10 repelling beads joined by 9 springs into a tree

Classical beads a to j move in three dimensions. Each of the springs ab, bc, cd, cj, de, dg, di, ef, gh has the energy r²/2, and each of the 45 pairs of beads adds 1/r², r being their distance. Springs can cross. Enclose the lowest energy E₀.

Bounds are rounded outwards (lower ones down, upper ones up), the best c down, and energies in other dimensions up. Unless stated otherwise, gaps come from the printed bounds.

For any w > 0, 1/r² ≥ m(w) − wr²/2 with m = √(2w), and equality at w = 2/r⁴. Giving each pair a weight w leaves Σ m(w) plus a quadratic form in the positions, with the matrix Ω = L − L(w), where L is the springs' graph Laplacian and L(w) that of the weights. So Ω ⪰ 0 proves E₀ ≥ Σ m(w).

Equal weights. The degrees are 1, 2, 3, 4, 2, 1, 2, 1, 1, 1, and det(λ − L) = λ(λ − 2)(λ² − 3λ + 1)(λ⁶ − 13λ⁵ + 60λ⁴ − 121λ³ + 108λ² − 41λ + 5). Its lowest nonzero root, 0.2263, must cover the eigenvalue 10w of L(w), so w = 0.02263 and E₀ ≥ 9.57.

Paths. There are 9, 12, 14, 8, 2 pairs at graph distances D = 1, 2, 3, 4, 5. Try w = c/D⁴. By Cauchy–Schwarz a pair's r² is at most D times the sum of r² along a shortest path, so it loads each spring there by c/D³, shared equally among such paths. The loads, divided by c, are
cd: 1 + 5/8 + 9/27 + 7/64 + 2/125 = 2.0837
de dg: 1 + 4/8 + 6/27 + 4/64 + 1/125 = 1.7927
bc: 1 + 3/8 + 5/27 + 5/64 + 2/125 = 1.6543
di: 1 + 3/8 + 4/27 + 1/64 = 1.5388
cj: 1 + 2/8 + 4/27 + 2/64 = 1.4294
ef gh: 1 + 1/8 + 3/27 + 3/64 + 1/125 = 1.291
ab: 1 + 1/8 + 2/27 + 3/64 + 2/125 = 1.2619
Loads up to 1 keep Ω ⪰ 0, so c ≈ 0.4799. The unrounded c gives m ≈ 0.9797, 0.2449, 0.1089, 0.0612, 0.0392 and E₀ ≥ 13.84. Testing Ω directly allows c = 0.6141, for 15.66.

Free weights. E is convex in the Gram matrix of the beads, so its minimum in 9 dimensions is easy to find, and its unrounded distances give the best w, here rounded down.
pairs | D | r | w | m | r in 3D
ab | 1 | 1.262 | 0.788 | 1.2554 | 1.26
bc | 1 | 1.398 | 0.523 | 1.0227 | 1.40
cd | 1 | 1.558 | 0.339 | 0.8234 | 1.56
cj | 1 | 1.322 | 0.655 | 1.1446 | 1.32
de dg | 1 | 1.448 | 0.454 | 0.9529 | 1.45
di | 1 | 1.358 | 0.588 | 1.0844 | 1.35
ef gh | 1 | 1.271 | 0.765 | 1.2369 | 1.27
ac | 2 | 2.659 | 0.04 | 0.2828 | 2.66
bd | 2 | 2.744 | 0.0352 | 0.2653 | 2.76
bj | 2 | 2.121 | 0.0988 | 0.4445 | 2.09
ce cg | 2 | 2.564 | 0.0463 | 0.3043 | 2.57
ci | 2 | 2.364 | 0.0639 | 0.3575 | 2.40
df dh | 2 | 2.719 | 0.0366 | 0.2706 | 2.72
dj | 2 | 2.512 | 0.0502 | 0.3169 | 2.53
eg | 2 | 2.331 | 0.0677 | 0.3680 | 2.34
ei gi | 2 | 2.194 | 0.0863 | 0.4155 | 2.17
ad | 3 | 3.955 | 0.00817 | 0.1278 | 3.97
aj | 3 | 3.184 | 0.0194 | 0.1970 | 3.14
be bg | 3 | 3.621 | 0.0116 | 0.1523 | 3.76
bi | 3 | 3.364 | 0.0156 | 0.1766 | 3.08
cf ch | 3 | 3.713 | 0.0105 | 0.1449 | 3.72
eh fg | 3 | 3.433 | 0.0143 | 0.1691 | 3.45
ej gj | 3 | 3.355 | 0.0157 | 0.1772 | 3.20
fi hi | 3 | 3.278 | 0.0173 | 0.1860 | 3.25
ij | 3 | 3.200 | 0.019 | 0.1949 | 3.63
ae ag | 4 | 4.754 | 0.00391 | 0.0884 | 4.95
ai | 4 | 4.476 | 0.00498 | 0.0998 | 4.07
bf bh | 4 | 4.657 | 0.00425 | 0.0922 | 4.84
fh | 4 | 4.364 | 0.00551 | 0.1050 | 4.39
fj hj | 4 | 4.384 | 0.00541 | 0.1040 | 4.16
af ah | 5 | 5.697 | 0.00189 | 0.0615 | 5.97
Ω has the diagonal 0.128, 0.508, 1.266, 1.998, 0.535, 0.139, 0.535, 0.139, 0.101, 0.115, and exact elimination finds only the positive pivots 0.128, 0.156, 0.173, 0.326, 0.267, 0.002, 0.03, 0.0005, 0.0004. So E₀ ≥ 16.978. Weights of 14 digits (<0.01 s) give 16.989, and with the best of 150 descents in 3D,
16.989 ≤ E₀ ≤ 17.008.

Relative to the upper bound, the gap is 44% with equal weights, 19% with paths, 7.9% with the best c and 0.11% with free weights. The relaxed optimum spans 4 dimensions (numerically), with Σx² = 29.6, 12.2, 3.94, 3.25 along its principal axes. The trial has Σx² = 31.7, 12.4, 5.80. Of the gap, from unrounded values, 1.0% is the quadratic form Ω, and the tangents lose 99.0%, led by the rows of ij (36.7%), bi (16.5%) and ai (10.8%). The best energies found in 1D (30.771) and in 2D (17.265) obey the same bound.